Metropolis dynamics of the ferromagnetic Ising chain in a field

Each site of an infinite chain has a spin + or −. A configuration's weight has a factor 4 for each pair of equal neighbours and 4 for each + spin. Each site flips at the rate min(1, new weight/old weight). Bound the generator's gap Δ in equilibrium.

All bounds are rounded outwards (lower ones down, upper ones up). The percentage width comes from the printed bounds, as does the percentage after “at least”, which is rounded down.

Minus the generator is H = Σhᵢ, where hᵢ flips site i (the dot), and is a projector times the sum g of its two rates:
context | + → − | − → + | g
+·+ | 1/64 | 1 | 65/64
+·− −·+ | 1/4 | 1 | 5/4
−·− | 1 | 1/4 | 5/4

Path coupling gives Δ ≥ κ if a one-site difference between two copies always heals faster, by κ, than it spreads. It spreads to a neighbour at the difference of that neighbour's two flip rates. The worst contexts, one for each net rate:
context | healing rate | spreading rates at offsets −1,1 | net
+−·+− | 5/4 | 0, 3/4 | 1/2
++·−− | 5/4 | 15/64, 3/4 | 17/64
++·+− | 65/64 | 15/64, 3/4 | 1/32
−+·−− | 5/4 | 3/4, 3/4 | −1/4
−+·+− | 65/64 | 3/4, 3/4 | −31/64
So it fails.

On 2 free sites (in parentheses) between fixed ones, the nonzero blocks of H are
+(++,+−,−+,−−)+: [[2,−1,−1,0], [−64,80,0,−16], [−64,0,80,−16], [0,−64,−64,128]]/64, characteristic polynomial x(4x − 5)(128x² − 420x + 265), eigenvalues 0, 0.852, 5/4, 2.43
+(++,+−,−+,−−)− (and 1 more with this spectrum): [[17,−16,−1,0], [−64,80,0,−16], [−64,0,128,−64], [0,−64,−16,80]]/64, characteristic polynomial x(1024x³ − 4880x² + 7160x − 3145), eigenvalues 0, 0.812, 1.62, 2.33
−(++,+−,−+,−−)−: [[2,−1,−1,0], [−4,8,0,−4], [−4,0,8,−4], [0,−1,−1,2]]/4, eigenvalues 0, 1/2, 2, 5/2

On 3 free sites, the slowest blocks of H are
+(+++,++−,+−+,+−−,−++,−+−,−−+,−−−)− (and 1 more with this spectrum): [[18,−16,−1,0,−1,0,0,0], [−64,81,0,−16,0,−1,0,0], [−64,0,144,−64,0,0,−16,0], [0,−64,−16,96,0,0,0,−16], [−64,0,0,0,96,−16,−16,0], [0,−64,0,0,−64,192,0,−64], [0,0,−64,0,−64,0,192,−64], [0,0,0,−64,0,−16,−16,96]]/64, eigenvalues 0, 0.660, 1.14, 1.52, 1.82, …
−(+++,++−,+−+,+−−,−++,−+−,−−+,−−−)−: [[33,−16,−1,0,−16,0,0,0], [−64,96,0,−16,0,−16,0,0], [−64,0,192,−64,0,0,−64,0], [0,−64,−16,144,0,0,0,−64], [−64,0,0,0,96,−16,−16,0], [0,−64,0,0,−64,192,0,−64], [0,0,−16,0,−64,0,144,−64], [0,0,0,−16,0,−16,−16,48]]/64, eigenvalues 0, 0.400, 5/4, 1.58, 2.11, …

A short certificate, checked exactly, is M = 0.5{h₁,h₂} + 0.5{h₂,h₃} + {h₁,h₃} + ΣᵢΣ_P aᵢ(P) g(P) Pᵢ ≥ 0, where h = Σg(P) P, with one projector P for each context:
context | g | a₁, a₂, a₃ | g − Σa
+·+ | 65/64 | 0.32, −0.03, 0.31 | 0.415625
+·− | 5/4 | −0.04, 0.4, 0.48 | 0.41
−·+ | 5/4 | 0.48, 0.4, −0.04 | 0.41
−·− | 5/4 | −0.1, 1.12, −0.18 | 0.41
The anticommutators have total weight 1 at each distance up to 2, as in H², and farther terms commute and have products ≥ 0. So the translates of M add up to at most H² − 0.41H, and Δ ≥ 0.41.

The transfer matrix on +, − is [[16,1], [4,4]]. From x² − 20x + 60 = 0 its top eigenvalue is 10 + 2√10, with left vector (1, 0.08114) and right (1, 0.3246). Unrounded, these give P(++) = 0.95497, P(+−) = 0.01937, P(−+) = 0.01937, P(−−) = 0.00629.

Upper bounds. A test function Σₓe^(ikx)uₓ gives Δ ≤ f/S, its Dirichlet form over its variance, per site. Below, [w] is 1 where the string w occurs and 0 elsewhere. For u = spin at k = 0, f sums probability × rate × |change|² over one direction of each move that contributes: +(−→+) 0.01937 × 1 × 4; −(−→+)+ 0.004747 × 1 × 4; −(−→+)− 0.001541 × 1/4 × 4. S is the Fourier sum of the covariances at all distances, and both come from unrounded values. The best few distinct bounds from each length of string, with k the best multiple of π/2 or π/3 for each u:
u | mean | covariance at distance 0, 1, … | k | S | f | Δ ≤
spin | 0.949 | 0.100, 0.0225, 0.00507 | 0 | 0.1581 | 0.09801 | 0.620
[++] | 0.955 | 0.0430, 0.0240, 0.00541 | 0 | 0.105 | 0.0680 | 0.648
[+−] | 0.0194 | 0.0190, −0.000375, −0.0000845 | 0 | 0.01803 | 0.01501 | 0.833
[+++] | 0.936 | 0.0599, 0.0413, 0.0231 | 0 | 0.202 | 0.138 | 0.684
[++−] | 0.0190 | 0.0186, −0.000360, −0.000360 | 0 | 0.01697 | 0.01424 | 0.840
[++++] | 0.917 | 0.0758, 0.0576, 0.0397, 0.0222 | 0 | 0.327 | 0.232 | 0.710
Optimizing u on 2, 3, 4, 7, 9 sites (2, 4, 8, 64, 256 parameters, 0.4 s) gives Δ ≤ 0.6187, 0.6117, 0.60985, 0.609347, 0.609345 at k = 0.

Lower bounds. Let εₘ be the least nonzero level of m consecutive terms with the worst fixed boundary. Terms more than 1 apart commute, so their products are ≥ 0, and ‖h‖ ≤ 5/4. Squaring the block and adding its translates, as Knabe did, then gives Δ ≥ (mεₘ − 5/4)/(m − 1). Gosset and Mozgunov's weights j(m + 1 − j) on the terms give (75/77)(ε₈ − 1/12) at m = 8. More flexibly, a semidefinite program makes Σᵢⱼhᵢhⱼ/(m − |i − j|) − γΣhᵢ/m + Y⊗1 − 1⊗Y ≥ 0 on the block, where Y acts on the excited states of m − 1 terms, within each class of strings that they connect. Over all translates Y cancels and only distant products are missing, so H² ≥ γH and Δ ≥ γ.
m | largest matrix | εₘ ≥ | that boundary | Knabe | Gosset–Mozgunov | unknowns in Y | γ | seconds
2 | 4 | 1/2 | −…− | none | none | 4 | 0.146 | 0.01
3 | 8 | 0.4000 | −…− | none | 5/144 | 24 | 0.430 | 0.02
4 | 16 | 0.4141 | −…− | 0.135 | 0.195 | 112 | 0.577 | 0.02
5 | 32 | 0.4540 | −…− | 0.255 | 0.301 | 480 | 0.6054 | 0.1
6 | 64 | 0.4933 | −…− | 0.341 | 0.372 | 1984 | 0.60885 | 2
7 | 128 | 0.5220 | −…− | 0.400 | 0.417 | 8064 | 0.609262 | 86
8 | 256 | 0.5391 | −…− | 0.437 | 0.443 | – | not run | 0.2

What mattered at m = 6. Each version of that inequality is limited by a worst block state (uncertified), whose products at distance 0, 1, … add up to about the best γ, in units of its energy. With Y = 0 it has 6, 19, 25, 25, 19, 6% of its energy on successive terms, whereas Y forces equal shares.
version | % of its energy in the leading contexts | products by distance | γ
Y = 0 | +·−: 34, −·+: 34, +·+: 19, −·−: 13 | 1.205, −0.897, 0.054, 0.012, 0.002, 0.0002 | 0.375
no products beyond distance 1 | −·−: 37.2, +·−: 28.4, −·+: 28.4, +·+: 6.0 | 1.236, −1.051 | 0.185
full | +·+: 60, +·−: 19, −·+: 19, −·−: 2 | 1.108, −0.522, 0.018, 0.004, 0.001, 0.0003 | 0.60885

So 0.609262 ≤ Δ ≤ 0.609345, a width of 0.014% of the upper bound. The level ε₈ ≤ 0.5392, with 5, 14, 16, 15, 15, 16, 14, 5% of its energy on successive terms, lies at least 11% below Δ: the ends put it inside the bulk gap.